A Delsarte–Yudin test of the axes through a cyclic code of length 28 and dimension 6 over GF(2) as a ground state of exp(−2r²) on ℝP²⁷

N = 32 undirected axes in ℝ²⁸ act as classical particles. Two at an angle θ have the distance r = sin θ. The energy E sums exp(−2r²) over all 496 pairs, and E₀ is its minimum. The candidate is the axes through the sequences of length 28 over GF(2) that obey the linear recurrence with characteristic polynomial z⁶ + z⁵ + z³ + 1, with each symbol replaced by ±1 and the whole vector normalized.

Bounds are rounded outwards (lower ones down, upper ones up). Unlike other decimals, differences from a bound (also as percentages) use its printed value.

Words that differ in w places have the inner product 1 − (1/14)w. The code is linear, and listing it gives each word's partners as 7 at w = 12, 48 at w = 14, 7 at w = 16, 1 at w = 28. Opposite points share an axis, so the counts at ± each inner product are added and halved.

With t = cos²θ, a pair has f(t) = exp(2t − 2). The zonal polynomials of ℝP²⁷ are P₁ = (28t − 1)/27, P₂ = (320t² − 60t + 1)/261, P₃ = (13056t³ − 5440t² + 480t − 5)/8091, … Decimals are calculated from unrounded values, and then rounded.
t | partners n | f | P₁ | P₂ | P₃
0 | 24 | 0.135335283 | −1/27 | 1/261 | −5/8091
1/49 | 7 | 0.140973454 | −1/63 | −73/208887 | 0.00032643
So E/N = ½ Σ n f = 2.11743049. The candidate's structure factors S_k = 1 + Σ n P_k are S₁ = 0, S₂ = 32512/29841, S₃ = 0.98745, so it's a 1-design. Any configuration's S_k are sums of squares, and for h = Σ c_k P_k,
2E/N = 32c₀ − h(1) + Σ n (f − h) + Σ_(k≥1) c_k S_k.
A bound needs h ≤ f and c₁, c₂, … ≥ 0.

Interpolating f at its own 0, 1/49, 1/49 gives Newton coefficients 0.135335283, 0.276270384, 0.278149722, and h = 0.145992741 + 0.311220256 P₁ + 0.226865867 P₂. It proves E₀/N ≥ 1.9938, and misses the candidate by (c₂S₂)/2 ≈ 0.124.

With S₁ = 0 the 31 partners have the mean t = 1/217, so Jensen's inequality suggests a tangent nearby. At t = 1/200, f = 0.136695425 and f′ = 0.273390851, so the tangent is h = 0.14509243 + 0.263626892 P₁. The slack f − h = (t − 1/200)² f⁽²⁾(ξ)/2 is nonnegative, like every derivative of f. Hence E₀/N ≥ (32c₀ − h(1))/2 ≈ (32 × 0.14509243 − 0.408719322)/2, and
2.117119 ≤ E₀/N ≤ 2.117431.

These bounds differ by 0.000312, which is 0.21% of the 0.147 saved over random positions. Of the slack, 26.3% comes from t = 0 and 73.7% from t = 1/49. The candidate is not a ground state: numerical descent reaches a verified E/N ≤ 2.117198, which is below the candidate's E/N by 0.000232, or 74% of the gap. So 2.117119 ≤ E₀/N ≤ 2.117198.